Two-dimensional H₂⁺ at a bond length of 0.6 in a trap: from a local energy fitted at a few configurations to a proof

An electron moves in the xz plane around two fixed nuclei on the z axis: A, of charge 1, at z = −0.3, and B, of charge 1, at z = 0.3. Its distances are a from A, b from B and r from the origin. A harmonic trap of frequency 0.8 is centred on the origin. E is the ground-state energy. In atomic units, without the constant Coulomb energy between A and B,
  H = −∇²/2 + V, with V = −1/a − 1/b + 8r²/25.
A large variational calculation gives E ≈ −4.38724 (computed). The task is to prove a lower bound without a basis set.

Use the elliptic coordinates λ = 5(a + b)/3 and μ = 5(a − b)/3, and let p = λ² − μ², so that λ ≥ 1, −1 ≤ μ ≤ 1 and V = 18(−1 + λ² + μ²)/625 − 20λ/(3p). The lowest state is unique and has no nodes, so it is a function of λ and μ that is even in μ. With Δ = ∇²,
  |∇λ|² = 100(λ² − 1)/(9p), |∇μ|² = 100(1 − μ²)/(9p), ∇λ·∇μ = 0, Δλ = 100λ/(9p), Δμ = −100μ/(9p).

The local energy of φ = exp(−S) is
  W = Hφ/φ = V + ΔS/2 − |∇S|²/2.
For any state ψ of this form, integration by parts gives ⟨ψ|H − W|ψ⟩ = ∫|∇ψ − ψ∇φ/φ|²/2 ≥ 0, so E ≥ inf W (Barta's inequality). Here S must be finite inside the region. It may have cusps, but no kink across a line, which would add a delta function to W. It is easy to choose the coefficients that maximize the lowest W on a sample of configurations, but that proves nothing, since the optimum tends to push W down wherever it is not sampled. So minimize W numerically to find a counterexample, a simple configuration where W is lower, add it to the sample, and optimize again. The coefficients are rounded one at a time, optimizing the rest again. Rounding can lower W a little. The final bound is a round number just below inf W, and its gap to E comes from the printed numbers. Where W can diverge, the constraint is that its leading coefficient is not negative. Limits are for ε → 0⁺.

Take S = αλ + βμ²/(5 + λ) + γμ²/(0.5 + λ) + δ(1/(4 + μ) + 1/(4 − μ)), for which
  ∂S/∂λ = α − γμ²/(0.5 + λ)² − βμ²/(5 + λ)²,
  ∂S/∂μ = 2γμ/(0.5 + λ) − δ/(4 + μ)² + δ/(4 − μ)² + 2βμ/(5 + λ),
  ΔS = 100αλ/(9p) + 200γ(1 − μ²)/(9p(0.5 + λ)) − 200γμ²/(9p(0.5 + λ)) − 100γλμ²/(9p(0.5 + λ)²) + 200γμ²(λ² − 1)/(9p(0.5 + λ)³) + 100δμ/(9p(4 + μ)²) + 200δ(1 − μ²)/(9p(4 + μ)³) − 100δμ/(9p(4 − μ)²) + 200δ(1 − μ²)/(9p(4 − μ)³) + 200β(1 − μ²)/(9p(5 + λ)) − 200βμ²/(9p(5 + λ)) − 100βλμ²/(9p(5 + λ)²) + 200βμ²(λ² − 1)/(9p(5 + λ)³).
The last three terms of S were picked by scanning about 25 simple ones, with constants sized from the variational wave function. That scan already optimized S over all configurations, and proved E ≥ −4.496 with
  S = 0.829λ − 2.51μ²/(5 + λ) + 0.18μ²/(0.5 + λ) + 3(1/(4 + μ) + 1/(4 − μ)).
Here the coefficients are found again from a sample, and the known optimum's gap to E sets how finely to round, and when to stop.

Begin with a sample of typical configurations, drawn at random from the variational wave function and moved to the nearest points of a coarse grid:
  λ = 2.5, μ = 0 (in the midplane): W = −14α²/3 + 20α/9 + 32β/135 + 16γ/27 + δ/18 − 9433/3750
  λ = 1.1, μ = 1 (on the axis, 0.030 from B): W ≈ −34.8858 + 29.1005α − 9.40689β − 41.7235γ − 1.88125δ − (2.35702α − 0.0633438β − 0.920712γ)²
  λ = 1, μ = 0.5 (between A and B, 0.15 from B): W ≈ −8.882 + 7.407α + 1.183β + 4.115γ + 0.2616δ − (0.3928β + 1.571γ + 0.07601δ)²
  λ = 1.5, μ = 1 (on the axis, 0.15 from B): W ≈ −7.9352 + 6.6667α − 1.4849β − 4.7222γ − 0.31605δ − (2.357α − 0.055788β − 0.58926γ)²
  λ = 2, μ = 1 (on the axis, 0.30 from B): W ≈ −4.3292 + 3.7037α − 0.57229β − 1.363γ − 0.13169δ − (2.357α − 0.048103β − 0.37712γ)²

Round 1. The best coefficients for the sample are about δ = −42, γ = −0.6, β = 10.028 and α = 0.843, and the lowest W in it is then −4.270. That is above the computed E, so W must be lower somewhere else.
A counterexample is λ = 1, μ = 0.9 (between A and B, 0.030 from B), where
  W ≈ −35.064 + 29.24α − 6.7008β − 34.698γ − 1.1749δ − (0.70711β + 2.8284γ + 0.1471δ)².
With these coefficients that is −8.06. Add it to the sample.

Round 2. The best coefficients for the sample are about δ = −7.6, γ = −0.004, β = 0.37 and α = 0.8511, and the lowest W in it is then −4.342. That is above the computed E, so W must be lower somewhere else.
A counterexample is λ = 1, μ = 0.8 (between A and B, 0.060 from B), where
  W ≈ −18.5 + 15.432α − 1.7147β − 10.151γ − 0.23024δ − (0.62854β + 2.5142γ + 0.12788δ)².
With these coefficients that is −4.771. Add it to the sample.

Round 3. The best coefficients for the sample are about δ = 4.7, γ = 0.356, β = −3.63 and α = 0.8544, and the lowest W in it is then −4.412.
A counterexample is λ = 1, μ = 1 − ε (at B), where
  εW → 25α/9 − 325β/324 − 400γ/81 − 16δ/81 − 10/3.
With these coefficients that is −0.0052, so W → −∞. Add it to the sample.

Round 4. The best coefficients for the sample are about δ = 4.4, γ = 0.347, β = −3.532 and α = 0.8544, and the lowest W in it is then −4.411.
A counterexample is λ = 1.5, μ = 0 (in the midplane), where
  W ≈ −4.408 + 3.704α + 0.7597β + 2.469γ + 0.1543δ − (1.757α)².
With these coefficients that is −4.645. Add it to the sample.

Round 5. The best coefficients for the sample are about δ = −12, γ = −0.18, β = 1.834 and α = 0.864, and the lowest W in it is then −4.418.
A counterexample is λ = 1.3, μ = 0.8 (0.15 from B), where
  W ≈ −8.2157 + 6.8783α − 0.56254β − 2.2035γ − 0.07894δ − (1.9107α − 0.03081β − 0.37742γ)² − (0.35051β + 1.2268γ + 0.074877δ)².
With these coefficients that is −4.951. Add it to the sample.

Round 6. The best coefficients for the sample are about δ = 2.8, γ = 0.17, β = −2.46 and α = 0.827, and the lowest W in it is then −4.473.
A counterexample is λ = 1.2, μ = 0.5 (0.21 from B), where
  W ≈ −6.703 + 5.602α + 0.7209β + 2.471γ + 0.1649δ − (1.433α − 0.009321β − 0.124γ)² − (0.3018β + 1.101γ + 0.06035δ)².
With these coefficients that is −4.520. Add it to the sample.

Round 7. The best coefficients for the sample are about δ = 1.6, γ = 0.19, β = −2.256 and α = 0.842, and the lowest W in it is then −4.476.
A counterexample is λ = 1.5, μ = 0.6 (0.27 from B), where
  W ≈ −5.2446 + 4.4092α + 0.22531β + 0.75691γ + 0.065165δ − (1.9168α − 0.016333β − 0.17252γ)² − (0.25322β + 0.82295γ + 0.05383δ)².
With these coefficients that is −4.519. Add it to the sample.

Round 8. The best coefficients for the sample are about δ = 3.1, γ = 0.19, β = −2.57 and α = 0.8302, and the lowest W in it is then −4.486.
No configuration is much lower now. With S = 0.8302λ − 2.57μ²/(5 + λ) + 0.19μ²/(0.5 + λ) + 3.1(1/(4 + μ) + 1/(4 − μ)), the inequality W ≥ −4.5, with its denominators cleared, was verified rigorously for all configurations by Bernstein subdivision. That proves E ≥ −4.5, which leaves a gap of 0.11 to the computed E. This bound is worse than the −4.496 that the scan had already proved. Without rounding, the lowest W in the sample could reach −4.485 (computed). So no coefficients can give more than about that, and the rest of the gap needs more terms.